A quantum dot of 13 unit cubes in two layers

Layer 1:
· · A ·
B C D E
F G H ·

Layer 2:
· · I ·
J K · ·
L M · ·

Layers are stacked along z, with x to the right and y up the page. Bound the lowest eigenvalue λ of the continuum −∇² in the union of A to M, with ψ = 0 on its surface. Then bound the probabilities of some well-occupied cubes.

Bounds, including those on probabilities, are rounded outwards (lower ones down, upper ones up). Gaps and the probabilities' ranges come from the printed bounds.

Enlarging the dot lowers λ, so the enclosing 4×3×2 box gives λ ≥ π²(1/16 + 1/9 + 1/4) ≥ 4.180. The ball of the same volume 13, with a radius just under 1.4587, lies lower too (Faber–Krahn), so λ ≥ π²/1.4587² ≥ 4.638. Along a wall-to-wall chord of length ℓ, the kinetic energy is at least π²/ℓ² per unit probability. Summed over the axis-parallel chords through a point, 1/ℓ² is 1/16 + 1/4 + 1/4 = 9/16 in B and C; 1/9 + 1/4 + 1/4 = 11/18 in F and G; 1/4 + 1/4 + 1/4 = 3/4 in J, K, L and M; 1/16 + 1/9 + 1 = 169/144 in D; 1/9 + 1/9 + 1 = 11/9 in H; 1/9 + 1/4 + 1 = 49/36 in A; and no less in E and I. So λ ≥ 9π²/16 ≥ 5.551.

A plane section, which costs at least its own lowest level (certified separately), can replace two of the chords. Each cube then pays for its section and for the chord normal to it.

normal | sections and their lower bounds | a cheapest cube | λ ≥
x | BFJL, CGKM 4.93; ADHI 9.35; E 19.73 | B: 4.93 + π²/16 | 5.54
y | BCDEJK, FGHLM 4.69; AI 12.33 | D: 4.69 + π²/9 | 5.78
z | ABCDEFGH 3.35; JKLM 4.93; I 19.73 | A: 3.35 + π²/4 | 5.81

The inscribed 2×2×2 box BCFGJKLM gives λ ≤ 3π²/4 ≤ 7.403. A better trial state mixes the normalized ground states of two boxes, each extended by zero: u₁ on BCFGJKLM (2×2×2, level 7.403) and u₂ on BCDFGH (3×2×1, level 13.44). Where they overlap, (∫uᵢuⱼ, ∫∇uᵢ·∇uⱼ) is (0.486, 2.94) for u₁u₂. These are rounded to the safe side, and ψ = 10u₁ + u₂ has ∫ψ² ≥ 110.72 and ∫|∇ψ|² ≤ 812.54, so λ ≤ 7.339.

Hersch's method gives each shared face its own number p, and adds p∫ψ² over that face to the energy on one side and −p∫ψ² on the other, which changes nothing in total. Each cube then separates into intervals with these Robin coefficients at their ends (∞ at walls), and λ is at least the lowest cube's level. The table gives each interval's two coefficients and its ground state, with rounded constants and coordinates measured within the cube, and adds up the exact levels, each rounded down.

cube | x ends: ground state | y | z | level ≥
A | (∞, ∞): sin(πx) | (−3.05, ∞): sinh(3.04(1−y)) | (∞, 3.57): sin(2.53z) | 9.86 − 9.22 + 6.37 = 7.01
B | (∞, −0.16): sin(1.46x) | (0, ∞): cos(πy/2) | (∞, −0.02): sin(1.56z) | 2.13 + 2.46 + 2.42 = 7.01
C | (0.16, 2.09): sin(1.19(1−x) + 0.52) | (0.01, ∞): sin(1.58(1−y)) | (∞, 0.36): sin(1.77z) | 1.41 + 2.48 + 3.13 = 7.02
D | (−2.09, 3.57): sinh(2.07(1−x) + 0.66) | (0.02, 3.05): sin(1.21(1−y) + 0.38) | (∞, ∞): sin(πz) | −4.30 + 1.46 + 9.86 = 7.02
E | (−3.57, ∞): sinh(3.56(1−x)) | (∞, ∞): sin(πy) | (∞, ∞): sin(πz) | −12.71 + 9.86 + 9.86 = 7.01
F | (∞, −0.16): sin(1.46x) | (∞, 0): sin(πy/2) | (∞, −0.02): sin(1.56z) | 2.13 + 2.46 + 2.42 = 7.01
G | (0.16, 2.34): sin(1.22(1−x) + 0.48) | (∞, −0.01): sin(1.56y) | (∞, 0.34): sin(1.76z) | 1.48 + 2.44 + 3.10 = 7.02
H | (−2.34, ∞): sinh(2.29(1−x)) | (∞, −0.02): sin(1.56y) | (∞, ∞): sin(πz) | −5.26 + 2.42 + 9.86 = 7.02
I | (∞, ∞): sin(πx) | (∞, ∞): sin(πy) | (−3.57, ∞): sinh(3.56(1−z)) | 9.86 + 9.86 − 12.71 = 7.01
J | (∞, −0.2): sin(1.43x) | (0, ∞): cos(πy/2) | (0.02, ∞): sin(1.58(1−z)) | 2.05 + 2.46 + 2.50 = 7.01
K | (0.2, ∞): sin(1.69(1−x)) | (0.01, ∞): sin(1.58(1−y)) | (−0.36, ∞): sin(1.30(1−z)) | 2.85 + 2.48 + 1.69 = 7.02
L | (∞, −0.2): sin(1.43x) | (∞, 0): sin(πy/2) | (0.02, ∞): sin(1.58(1−z)) | 2.05 + 2.46 + 2.50 = 7.01
M | (0.2, ∞): sin(1.69(1−x)) | (∞, −0.01): sin(1.56y) | (−0.34, ∞): sin(1.32(1−z)) | 2.85 + 2.44 + 1.73 = 7.02

Hence λ ≥ 7.01, set by A, B, E, F, I, J and L, which beats the planes' 5.81. Subdividing tightens this. Each row below uses the optimal p on its grid for the lower bound, and Rayleigh–Ritz with piecewise triquadratic functions for the upper one. Graded parts grow as 1:3:5 from both ends.

parts per side | numbers p | functions | lower | upper | gap/upper | time
1 | 18 | 39 | 7.03 | 7.25 | 3.0% | 10 ms
2 equal | 228 | 535 | 7.086 | 7.182 | 1.3% | 50 ms
4 equal | 2160 | 5391 | 7.127 | 7.171 | 0.61% | 0.5 s
4 graded | 2160 | 5391 | 7.138 | 7.169 | 0.43% | 0.6 s
6 graded | 7668 | 19559 | 7.151 | 7.167 | 0.22% | 4.2 s

Add a potential ±v where the ground state has probability P. As a trial state it gives λ(±v) ≤ λ ± vP, so with λ ≤ 7.167, Hersch's lower bounds on λ(+v) and λ(−v) confine P.

place | v | λ(+v) ≥ | λ(−v) ≥ | proved range of P | best trial state
C | 2 | 7.410 | 6.788 | 12.1% to 19.0% | 15.1%
G | 2 | 7.409 | 6.790 | 12.1% to 18.9% | 15.1%
K | 2 | 7.357 | 6.864 | 9.5% to 15.2% | 12.2%